Shifting the density of four strictly correlated dipoles on 9 sites of a triangular lattice

A finite lattice model has four dipoles, at most one per site. Along two unit vectors at 60°, the sites are A (0,0), B (0,1), C (4,0), D (5,0), E (6,0), F (4,1), G (5,1), H (5,2), J (4,3):

  A       C D E
   B       F G
              H
             J

The dipolar pair energy 216/r³ is rounded to w = 216, 42, 27, 12, 8, 5, 3, 2, 2, 1, 1, 1, 1, 1 at squared distances r² = 1, 3, 4, 7, 9, 13, 16, 21, 25, 28, 31, 36, 37, 39. For 0 ≤ x ≤ 0.8 the mean occupations are ρ = A x, B x, C 0.8 − x, D 0.5, E 0.4, F 1 − x, G 0.5, H 0.4, J 0.4. A plan is a mixture of configurations (lists of occupied sites) with these means, and V(x) is the least mean repulsion of any plan.

The pair energies are
    B C   D   E   F   G   H   J
A 216 3   2   1   2   1   1   1
B     5   2   1   3   2   1   1
C       216  27 216  42  12   8
D           216 216 216  27  12
E                42 216  42  12
F                   216  42  27
G                       216  42
H                           216

Lower bounds. For a potential u on the sites, let c be the least of repulsion minus summed u over the 126 configurations. Averaging over a plan gives V(x) ≥ c + Σ u_i ρ_i(x), a line of slope u_A + u_B − u_C − u_F. Each u below is optimal at the stated x, and a configuration that attains c is in brackets.
1. At x = 0, u = (0, 2, 454, 632, 284, 647, 503, 125, 76) has c = 653 − 1782 = −1129 (ADFG) and Σuρ = 1771.7 − 1099x, so V ≥ 642.7 − 1099x.
2. At x = 0.8, u = (165, 166, 0, 177, 175, 49, 236, 46, 1) has c = 439 − 744 = −305 (ABDG) and Σuρ = 344.3 + 282x, so V ≥ 39.3 + 282x.
3. Lines 1 and 2 cross at x ≈ 0.44, where u = (0, 1, 247, 424, 250, 435, 450, 88, 57) has c = 290 − 947 = −657 (ACEG) and Σuρ = 1227.6 − 681x, so V ≥ 570.6 − 681x.
4. Lines 1 and 3 cross at x ≈ 0.17, where u = (0, 2, 281, 459, 270, 474, 489, 125, 76) has c = 653 − 1422 = −769 (ADFG) and Σuρ = 1361.2 − 753x, so V ≥ 592.2 − 753x.
5. Lines 2 and 3 cross at x ≈ 0.55, where u = (164, 165, 176, 353, 193, 220, 249, 45, 0) has c = 439 − 931 = −492 (ABDG) and Σuρ = 757 − 67x, so V ≥ 265 − 67x.
6. Lines 1 and 4 cross at x ≈ 0.15, where u = (0, 2, 440, 618, 270, 633, 489, 125, 76) has c = 653 − 1740 = −1087 (ADFG) and Σuρ = 1726.9 − 1071x, so V ≥ 639.9 − 1071x.
7. Lines 3 and 4 cross at x = 0.3, where u = (0, 1, 252, 425, 250, 440, 455, 92, 57) has c = 290 − 957 = −667 (ACEG) and Σuρ = 1241.2 − 691x, so V ≥ 574.2 − 691x.
8. Lines 3 and 5 cross at x ≈ 0.50, where u = (0, 1, 233, 410, 250, 421, 450, 102, 57) has c = 290 − 933 = −643 (ACEG) and Σuρ = 1201 − 653x, so V ≥ 558 − 653x.
9. Lines 2 and 5 cross at x ≈ 0.65, where u = (164, 165, 162, 339, 179, 206, 235, 45, 0) has c = 439 − 903 = −464 (ABDG) and Σuρ = 712.2 − 39x, so V ≥ 248.2 − 39x.
10. Lines 4 and 7 cross at x ≈ 0.29, where u = (0, 1, 280, 453, 264, 468, 483, 120, 71) has c = 480 − 1231 = −751 (ACFG) and Σuρ = 1342 − 747x, so V ≥ 591 − 747x.
11. Lines 3 and 7 cross at x = 0.36, where u = (0, 1, 248, 425, 250, 436, 451, 88, 57) has c = 290 − 949 = −659 (ACEG) and Σuρ = 1230.4 − 683x, so V ≥ 571.4 − 683x.
12. Lines 2 and 9 cross at x ≈ 0.65, where u = (164, 165, 4, 181, 179, 48, 235, 45, 0) has c = 439 − 745 = −306 (ABDG) and Σuρ = 348.8 + 277x, so V ≥ 42.8 + 277x.

Upper bounds. At both ends, and wherever the highest line changes, a plan attains it:
x = 0: 0.3 CDFH + 0.2 CEFG + 0.2 DFGJ + 0.1 CEFH + 0.1 CEFJ + 0.1 CFGJ costs 0.3·729 + 0.2·759 + 0.2·729 + 0.1·381 + 0.1·332 + 0.1·551 = 642.7.
Lines 1 and 6, x = 2.8/28 = 0.1: 0.3 CEFH + 0.1 ADFG + 0.1 BDFG + 0.1 CDFH + 0.1 CDGJ + 0.1 CEFJ + 0.1 CFGJ + 0.1 DFGJ costs 0.3·381 + 0.1·653 + 0.1·655 + 0.1·729 + 0.1·536 + 0.1·332 + 0.1·551 + 0.1·729 = 532.8.
Lines 6 and 4, x = 47.7/318 = 0.15: 0.3 CEFH + 0.15 ADFG + 0.15 CDGJ + 0.1 BDFH + 0.1 CEFJ + 0.1 CFGJ + 0.05 BDFG + 0.05 DFGJ costs 0.3·381 + 0.15·653 + 0.15·536 + 0.1·291 + 0.1·332 + 0.1·551 + 0.05·655 + 0.05·729 = 479.25.
Lines 4 and 10, x = 1.2/6 = 0.2: 0.2 ADFG + 0.2 BDFH + 0.2 CEFH + 0.1 CDGJ + 0.1 CEFJ + 0.1 CEGJ + 0.1 CFGJ costs 0.2·653 + 0.2·291 + 0.2·381 + 0.1·536 + 0.1·332 + 0.1·347 + 0.1·551 = 441.6.
Lines 10 and 7, x = 16.8/56 = 0.3: 0.3 BDFH + 0.3 CEGJ + 0.1 ACFG + 0.1 ADFG + 0.1 ADFH + 0.1 CEFJ costs 0.3·291 + 0.3·347 + 0.1·480 + 0.1·653 + 0.1·290 + 0.1·332 = 366.9.
Lines 7 and 11, x = 2.8/8 = 0.35: 0.35 BDFH + 0.2 CEGJ + 0.1 ACGJ + 0.1 ADFG + 0.1 CEFJ + 0.05 ACEG + 0.05 ADFH + 0.05 AEFG costs 0.35·291 + 0.2·347 + 0.1·97 + 0.1·653 + 0.1·332 + 0.05·290 + 0.05·290 + 0.05·478 = 332.35.
Lines 11 and 3, x = 0.8/2 = 0.4: 0.3 BDFH + 0.1 ACEG + 0.1 ACGJ + 0.1 ADFH + 0.1 AEFG + 0.1 BDGJ + 0.1 CEFJ + 0.1 CEGJ costs 0.3·291 + 0.1·290 + 0.1·97 + 0.1·290 + 0.1·478 + 0.1·275 + 0.1·332 + 0.1·347 = 298.2.
Lines 3 and 8, x = 12.6/28 = 0.45: 0.35 BDFH + 0.15 ACEG + 0.1 ACGJ + 0.1 AEFJ + 0.1 BDGJ + 0.1 CEGJ + 0.05 ADFH + 0.05 AEFG costs 0.35·291 + 0.15·290 + 0.1·97 + 0.1·85 + 0.1·275 + 0.1·347 + 0.05·290 + 0.05·478 = 264.15.
Lines 8 and 5, x = 293/586 = 0.5: 0.3 BDFH + 0.2 ACEG + 0.2 BDGJ + 0.1 ACGJ + 0.1 AEFH + 0.1 AEFJ costs 0.3·291 + 0.2·290 + 0.2·275 + 0.1·97 + 0.1·130 + 0.1·85 = 231.5.
Lines 5 and 9, x = 16.8/28 = 0.6: 0.2 ABDG + 0.2 BDGJ + 0.1 ACEH + 0.1 ACGJ + 0.1 AEFH + 0.1 AEFJ + 0.1 BDFH + 0.1 BEFH costs 0.2·439 + 0.2·275 + 0.1·86 + 0.1·97 + 0.1·130 + 0.1·85 + 0.1·291 + 0.1·131 = 224.8.
Lines 9 and 12, x = 205.4/316 = 0.65: 0.2 ABDG + 0.2 BDGJ + 0.15 BEFH + 0.1 ABDH + 0.1 ACGJ + 0.1 AEFH + 0.1 AEFJ + 0.05 ACEH costs 0.2·439 + 0.2·275 + 0.15·131 + 0.1·249 + 0.1·97 + 0.1·130 + 0.1·85 + 0.05·86 = 222.85.
Lines 12 and 2, x = 3.5/5 = 0.7: 0.2 ABDH + 0.2 BDGJ + 0.1 ABDG + 0.1 ABEG + 0.1 ACGJ + 0.1 AEFH + 0.1 AEFJ + 0.1 BEFH costs 0.2·249 + 0.2·275 + 0.1·439 + 0.1·437 + 0.1·97 + 0.1·130 + 0.1·85 + 0.1·131 = 236.7.
x = 0.8: 0.3 ABDH + 0.2 ABEG + 0.2 BDGJ + 0.1 ABGJ + 0.1 AEFH + 0.1 AEFJ costs 0.3·249 + 0.2·437 + 0.2·275 + 0.1·263 + 0.1·130 + 0.1·85 = 264.9.
Mixing neighbouring plans attains it in between, so V is exact throughout. Its greatest sag below its end-to-end chord is 175.08, and relative to that the largest gap was 63% with 2 lines, 19% with 3 or 4, 0.76% with 5 to 7, 0.75% with 8, 0.31% with 9 and 0.14% with 10 or 11.

At a kink two potentials are optimal, so their difference stops a combination of counts n from fluctuating:
x | slope | in every optimal plan
0.1 | −1099 → −1071 | n(ABHJ) = 1
0.15 | −1071 → −753 | n(CDF) = 2
0.2 | −753 → −747 | 6n(A) + 5n(BC) + n(HJ) = 6, and also n(ABC) = 1
0.3 | −747 → −691 | 2n(AB) + n(EJ) = 2
0.35 | −691 → −683 | n(CFGH) = 2
0.4 | −683 → −681 | n(CDFG) = 2
0.45 | −681 → −653 | n(H) − n(CDF) = −1
0.5 | −653 → −67 | 221n(AB) − 144n(FG) = 77
0.6 | −67 → −39 | n(ABHJ) = 2
0.65 | −39 → 277 | n(CDF) = 1
0.7 | 277 → 282 | n(CDE) = 1
For any bias b between −653 and −67, V(x) − bx is least at x = 0.5.